A four-state model of the dipole moment μ_z of isodiazene, bounded by hand

Isodiazene, H₂NN, is planar (yz), with N–N′ in that order along the twofold axis z. It has N–H = 1.06 Å, N–N′ = 1.21 Å and ∠HNN′ = 125°. Take the Coulomb Hamiltonian Ĥ of 8 electrons (8 more are frozen) in 8 orbitals: 1b₂² 5a₁² 1b₁² 2b₂² of Hartree–Fock (RHF) in cc-pVDZ, and the 4 virtual combinations closest to the STO-3G space. A is the dipole moment μ_z, Σqz over all charges q, about the centre of nuclear charge (in D).

Keep only the RHF determinant Φ and the normalized parts 1b₁² → 2b₁² of ĤΦ, 1b₁ → 2b₁ of AΦ and 5a₁ 1b₁ → 2b₁ 7a₁ of ĤΦ. In that order, rounding defines a finite model. With rows separated by semicolons, the energy above Φ's, in 0.01 Eh, is
H = [0, 13, 0, 15; 13, 104, −21, 14; 0, −21, 55, −13; 15, 14, −13, 155],
and A = −3.421 + 0.1B, with
B = [0, 0, 35, 0; 0, −60, 35, 0; 35, 35, −30, 26; 0, 0, 26, 0].
Enclose ⟨B⟩ in the lowest eigenvector ψ of H, whose eigenvalue is E₀. Bounds are rounded outwards.

The bounds on s² and 2sΔ, and the second proof's energy U, are rounded up before they are used. Widths and the percentage come from the printed numbers.

Without its first row and column, H has Gershgorin discs that start at 104 − 21 − 14 = 69, 55 − 21 − 13 = 21 and 155 − 14 − 13 = 128. By interlacing, its second eigenvalue is at least β = 21. The discs of B give −126 ≤ B ≤ 66. A trial vector with mean energy U and variance σ² is within an angle of ψ whose sine s obeys s² ≤ σ²/(σ² + (β − U)²). If B has mean b and variance Δ² in it, splitting ψ along and across it gives b − 2sΔ − s²(b + 126) ≤ ⟨B⟩ ≤ b + 2sΔ + s²(66 − b).

Φ itself has U = b = 0, σ² = 13² + 15² = 394 and Δ² = 35² = 1225. So s² ≤ 394/(394 + 21²) ≈ 0.472, 2sΔ ≤ 48.1, and ⟨B⟩ lies in [−108, 80].

First-order perturbation theory gives (1, −13/104, 0/55, −15/155), and 20 times that rounds to v = (20, −2, 0, −2). Then v·v = 408, Hv = (−56, 24, 68, −38) and Bv = (0, 120, 578, 0), so U = −1092/408 ≈ −2.6765, σ² = 9780/408 − U² ≈ 16.807, b = −240/408 ≈ −0.588 and Δ² = 348484/408 − b² ≈ 853.8. So s² ≤ 16.807/(16.807 + 23.676²) ≈ 0.0292, 2sΔ ≤ 9.99, and ⟨B⟩ lies in [−15, 12].

Correcting each entry but the first by its residual over H_ii − U gives (20, −2 − 18.6/106.7, −68/57.7, −2 + 43.4/157.7), and 5 times that rounds to v = (100, −11, −6, −9). Then v·v = 10238, Hv = (−278, 156, 18, 29) and Bv = (−210, 450, 3061, −156), so U = −29885/10238 ≈ −2.91903, σ² = 102785/10238 − U² ≈ 1.5188, b = −42912/10238 ≈ −4.191 and Δ² = 9640657/10238 − b² ≈ 924.1. So s² ≤ 1.5188/(1.5188 + 23.919²) ≈ 0.00265, 2sΔ ≤ 3.13, and ⟨B⟩ lies in [−7.7, −0.8].

A second proof needs no gap. If H + λB − L is positive, its mean in ψ gives λ⟨B⟩ ≥ L − E₀ ≥ L − U, with U = −2.919 from the last v. Each L is just under the lowest eigenvalue of H + λB, found numerically, at the best of 12 round λ of each sign. For λ = 0.02 and L = −3.033 that matrix is [3.033, 13, 0.7, 15; 13, 105.833, −20.3, 14; 0.7, −20.3, 57.433, −12.48; 15, 14, −12.48, 158.033]. Eliminating from the last row up, exactly but shown rounded, leaves [1.6092, 11.6712, 1.8846; 11.6712, 104.5928, −19.1944; 1.8846, −19.1944, 56.4474], then [1.5463, 12.312; 12.312, 98.0659], and finally 1.5463 − 12.312²/98.0659 ≈ 0.0006. All pivots are positive, so ⟨B⟩ ≥ (−3.033 + 2.919)/0.02 = −5.7.

For λ = −0.02 and L = −2.851 that matrix is [2.851, 13, −0.7, 15; 13, 108.051, −21.7, 14; −0.7, −21.7, 58.451, −13.52; 15, 14, −13.52, 157.851]. Eliminating from the last row up, exactly but shown rounded, leaves [1.4256, 11.6696, 0.5848; 11.6696, 106.8093, −20.5009; 0.5848, −20.5009, 57.293], then [1.4196, 11.8789; 11.8789, 99.4736], and finally 1.4196 − 11.8789²/99.4736 ≈ 0.001. All pivots are positive, so ⟨B⟩ ≤ (−2.851 + 2.919)/(−0.02) = −3.4.

The second proof's interval is 3.0 times narrower than the first proof's best. Together they put ⟨B⟩ in [−5.7, −3.4], and this model's ⟨A⟩ in [−3.991, −3.761] D. Diagonalization (uncertified) gives E₀ = −2.934, a second eigenvalue of 47.3 against β = 21, and ⟨B⟩ = −4.562, of whose size the width is 50%. With all ¹A₁ states of these orbitals, ⟨A⟩ would be −3.44; the bounds cover neither the truncation nor the rounding.